Building the Kantorovich potential of four electrons on 10 sites of a kagome lattice

A finite lattice model has four electrons, at most one per site. Along two unit vectors at 60°, the sites are A (2,0), B (1,1), C (2,1), D (0,2), E (2,2), F (0,3), G (1,3), H (2,3), J (3,3), K (0,4):

    A
   B C
  D   E
   F G H J
    K

The softened Coulomb pair energy 300/√(r² + 4) is rounded to w = 134, 113, 106, 90, 83, 75, 73 at squared distances r² = 1, 3, 4, 7, 9, 12, 13. The mean occupations are ρ = A 0.25, B 0.4, C 0.45, D 0.4, E 0.55, F 0.45, G 0.55, H 0.4, J 0.2, K 0.35. A plan is a mixture of configurations (lists of occupied sites) with these means, and V is the least mean repulsion of any plan. No quantum state with these occupations has less.

The pair energies are
    B   C   D   E   F   G   H   J   K
A 134 134 106 106  90  90  83  73  75
B     134 134 113 113 106  90  75  90
C         113 134 106 113 106  90  90
D             106 134 113  90  73 106
E                 113 134 134 113 106
F                     134 106  83 134
G                         134 106 134
H                             134 113
J                                  90

Given any potential u on the sites, call a configuration's repulsion minus its sum of u its net energy. If c is the lowest of the 210 net energies, averaging gives V ≥ c + Σ u_i ρ_i. Start from the Hartree potential Σ_{j≠i} w_ij ρ_j, rounded: u = A 379, B 401, C 408, D 399, E 412, F 411, G 417, H 402, J 361, K 393. The lowest is ADJK, with c = 523 − 379 − 399 − 361 − 393 = −1009, so V ≥ −1009 + 1609.8 = 600.8.

If every lowest configuration has at most k electrons in a set S, but ρ(S) > k, raising u on S by δ gains δ(ρ(S) − k), until a fuller configuration ties. Each step scans many sets for an S with a large gain. It lists the configurations that are lowest, then one that ties with them soonest and its present net energy.
1. S = BCDEFGH has ρ = 3.2 but gets 1 from ADJK. ADHK has 2 there, at 573 − 379 − 399 − 402 − 393 = −1000, so δ = 9. Now u = (379, 410, 417, 408, 421, 420, 426, 411, 361, 393), c = −1018, V ≥ 620.6.
2. S = CEFGH has ρ = 2.4 but gets at most 1 from ADHK, ADJK. CDHK has 2 there, at 618 − 417 − 408 − 411 − 393 = −1011, so δ = 7. Now u = (379, 410, 424, 408, 428, 427, 433, 418, 361, 393), c = −1025, V ≥ 630.4.
3. S = ABCDEFGK has ρ = 3.4 but gets 3 from ADHK, CDHK. ADEK has 4 there, at 605 − 379 − 408 − 428 − 393 = −1003, so δ = 22. Now u = (401, 432, 446, 430, 450, 449, 455, 418, 361, 415), c = −1091, V ≥ 639.2.
4. S = BDEFGHJK has ρ = 3.3 but gets 3 from ADEK, ADHK, AEFK, CDHK. BEFJ has 4 there, at 610 − 432 − 450 − 449 − 361 = −1082, so δ = 9. Now u = (401, 441, 446, 439, 459, 458, 464, 427, 370, 424), c = −1118, V ≥ 641.9.
5. S = BCDEG has ρ = 2.35 but gets at most 2 from ADEK, ADHK, AEFK, BEFJ, CDHK. CDEK has 3 there, at 655 − 446 − 439 − 459 − 424 = −1113, so δ = 5. Now u = (401, 446, 451, 444, 464, 458, 469, 427, 370, 424), c = −1128, V ≥ 643.65.
6. S = G has ρ = 0.55 but gets none from ADEK, BEFJ, CDEK, CDHK. BFGJ has 1 there, at 617 − 446 − 458 − 469 − 370 = −1126, so δ = 2. Now u = (401, 446, 451, 444, 464, 458, 471, 427, 370, 424), c = −1128, V ≥ 644.75.
7. S = ABCEGH has ρ = 2.6 but gets 2 from ADEK, BEFJ, BFGJ, CDEK, CDGJ, CDHK. ADGH has 3 there, at 616 − 401 − 444 − 471 − 427 = −1127, so δ = 1. Now u = (402, 447, 452, 444, 465, 458, 472, 428, 370, 424), c = −1130, V ≥ 645.35.
8. S = ABCEGHJK has ρ = 3.15 but gets 3 from ADEK, ADGH, AEFG, BCFH, BEFJ, BFGJ, CDEK, CDGJ, CDHK. BCGK has 4 there, at 667 − 447 − 452 − 472 − 424 = −1128, so δ = 2. Now u = (404, 449, 454, 444, 467, 458, 474, 430, 372, 426), c = −1136, V ≥ 645.65.
9. S = EGHJK has ρ = 2.05 but gets at most 2 from ADEK, ADGH, AEFG, BCFH, BCGK, BCHK, BEFJ, BFGJ, CDEK, CDGJ, CDHK. BEGK has 3 there, at 683 − 449 − 467 − 474 − 426 = −1133, so δ = 3. Now u = (404, 449, 454, 444, 470, 458, 477, 433, 375, 429), c = −1142, V ≥ 645.8.
10. S = BCDEFGH has ρ = 3.2 but gets at most 3 from ADEK, ADGH, AEFG, BCGK, BCHK, BEFJ, BEGK, BFGJ, CDEK, CDGJ, CDHK. BEFG has 4 there, at 713 − 449 − 470 − 458 − 477 = −1141, so δ = 1. Now u = (404, 450, 455, 445, 471, 459, 478, 434, 375, 429), c = −1145, V ≥ 646.

The lowest configurations can now be mixed into ρ, and such a plan attains the bound:
probability | configuration | repulsion | sum of u
0.2 | AEFG | 106 + 90 + 90 + 113 + 134 + 134 = 667 | 1812
0.15 | CDGJ | 113 + 113 + 90 + 113 + 73 + 106 = 608 | 1753
0.15 | CDHK | 113 + 106 + 90 + 90 + 106 + 113 = 618 | 1763
0.1 | BCHK | 134 + 90 + 90 + 106 + 90 + 113 = 623 | 1768
0.1 | BEFG | 113 + 113 + 106 + 113 + 134 + 134 = 713 | 1858
0.1 | BEFH | 113 + 113 + 90 + 113 + 134 + 106 = 669 | 1814
0.05 | ADGH | 106 + 90 + 83 + 113 + 90 + 134 = 616 | 1761
0.05 | BEFJ | 113 + 113 + 75 + 113 + 113 + 83 = 610 | 1755
0.05 | BEGK | 113 + 106 + 90 + 134 + 106 + 134 = 683 | 1828
0.05 | CDEK | 113 + 134 + 90 + 106 + 106 + 106 = 655 | 1800
Hence V = 0.2·667 + 0.15·608 + 0.15·618 + 0.1·623 + 0.1·713 + 0.1·669 + 0.05·616 + 0.05·610 + 0.05·683 + 0.05·655 = 646, which is 158.83 below the mean field, Σ_{i<j} w_ij ρ_i ρ_j ≈ 804.83. Relative to that 158.83, the gap was 28% initially, 9.8% after step 2, 1.5% after step 5, 0.22% after step 8 and 0.13% after step 9.